14 bosons on Haldane's sphere at 2l = 11 with Coulomb repulsion

N = 14 bosons share the 12 orbitals of one Landau level on a sphere, a finite shell with l = 11/2. That is one flux quantum below the value 2l = N − 2 of the Moore–Read ν = 1 state. With n_m the number of pairs of angular momentum 2l − m (m even), and Haldane's pseudopotentials V_m as coefficients,
H = 0.9602 n₀ + 0.3766 n₂ + 0.2885 n₄ + 0.2515 n₆ + 0.2328 n₈ + 0.2241 n₁₀.
These are the rounded values for 1/r (in units of e²/εℓ) in the n = 0 Landau level, with r the chord in magnetic lengths ℓ and radius √(11/2). There is no neutralizing background. Bound the ground-state energy E.

Bounds are rounded outwards (lower ones down, upper ones up), and the certificate's constant down. Gaps come from the printed numbers.

The 6 numbers n_m ≥ 0 sum to 91. Spread evenly over the pair states they give 45.08, the mean energy of all 4,457,400 states. The occupations 300007000040 of the L_z orbitals give E ≤ 38.13. An unrestricted condensate (90 ms) gives E ≤ 39.52. The best vector in 95,514 occupation states (5 s) gives E ≤ 35.11. Gaps to the best upper bound are given as shares of the 9.97 gained below that mean.

Minimizing ⟨H⟩ over mean n_m, under conditions that every state obeys, bounds E from below. The rank-k density multipole has the square G_k = 14 + 2 Σ R_k(m) n_m ≥ 0, where the 6j symbol in R_k(m) = 12(−1)^m{11/2 11/2 11−m; 11/2 11/2 k} makes it a polynomial in x = (11 − m)(12 − m)/71.5 − 1: R₁ = x, R₂ = (429 x² + 6 x − 143)/280.
With G₁ alone, the minimum 28.61 has n₂ = 455/17 and n₄ ≈ 64.24, where R₁ ≈ 0.259, −0.217 and G₁ = 0. Dually, with rounded multipliers, every V_m ≥ 0.3286 + 0.1853 R₁, and Σ R_k n_m ≥ −7, so E ≥ 91·0.3286 − 7·0.1853 ≥ 28.60.
With G₁ and G₂ alone, the minimum 30.32 has n₂ ≈ 62.73, n₄ = 455/81 and n₁₀ ≈ 22.65, where R₂ ≈ −0.403, −0.443, 0.916 and G₁ = G₂ = 0. Dually, again with rounded multipliers, every V_m ≥ 0.3511 + 0.1807 R₁ + 0.0530 R₂, so E ≥ 91·0.3511 − 7·0.2337 ≥ 30.31.
With G₁, …, G₃ alone, the minimum 33.75 has n₀ ≈ 7.65, n₂ ≈ 45.44, n₆ ≈ 25.05 and n₈ ≈ 12.85, where R₃ ≈ 0.363, −0.393, 0.408, −0.167 and G₁ = G₂ = G₃ = 0.
With G₁, …, G₄ alone, the minimum 33.78 has n₀ ≈ 7.74, n₂ ≈ 45.12, n₆ ≈ 26.87, n₈ ≈ 9.52 and n₁₀ ≈ 1.75, where R₄ ≈ 0.181, 0.055, −0.390, −0.176, 0.720 and G₁ = G₂ = G₃ = G₄ = 0.
Each row gives the bound, and the multipole that its minimum violates most, both from unrounded n_m.
conditions | E ≥ | gap | worst multipole | time
G_k, k ≤ 1 | 28.61 | 65% | G₂ = −65 | <1 ms
G_k, k ≤ 2 | 30.32 | 48% | G₃ = −70 | <1 ms
G_k, k ≤ 3 | 33.75 | 14% | G₄ = −2.3 | <1 ms
G_k, k ≤ 4 | 33.78 | 13% | all ≥ 0 | <1 ms
Onsager's choice, subtracting the potential's own multipole expansion, gives 32.52 (gap 26%).

A rounded certificate for the full linear program subtracts
0.188 G₁ + 0.131 G₂ + 0.062 G₃ + 0.015 G₄
from H, leaving the constant −5.5440 and pair energies ≥ 0.4311. So E ≥ 91·0.4311 − 5.5440 ≥ 33.68. The best trial state's excess of 1.43 over that sits, by unrounded values, in G₃ (36%), G₂ (23%), G₄ (19%), n₄ (12%) and G₁ (4%), with the other 6% in smaller terms. The unrounded certificate, which isn't printed, proves the stronger 33.78.

In all, 33.78 ≤ E ≤ 35.11, with the lower bound from the unrounded certificate.

The mean n_m at each optimum, and the structure factor from all the unrounded n_m (uncertified):
m | x | spread evenly | linear program | best trial
0 | 0.85 | 26.83 | 7.74 | 10.74
2 | 0.26 | 22.17 | 45.12 | 34.58
4 | −0.22 | 17.50 | 0 | 15.23
6 | −0.58 | 12.83 | 26.87 | 16.77
8 | −0.83 | 8.17 | 9.52 | 10.43
10 | −0.97 | 3.50 | 1.75 | 3.24
G_k/14 for k = 1, …, 11, linear program: 0, 0, 0, 0, 4.06, 4.32, 1.66, 0.96, 2.14, 2.74, 1.99.
Best trial: 0.02, 0.17, 0.58, 1.29, 2.77, 2.74, 2.24, 1.94, 2.04, 2.33, 2.13.

Adding ⟨H⟩ ≤ 35.11 and extremizing each quantity proves that every ground state has 7.73 ≤ ⟨n₀⟩ ≤ 11.27, 25.88 ≤ ⟨n₂⟩ ≤ 46.29, ⟨G₅⟩ ≤ 62.75 and G₁ ≤ 7.02. As L(L + 1) = 35.75 G₁, its angular momentum is L ≤ 15, out of a possible 77.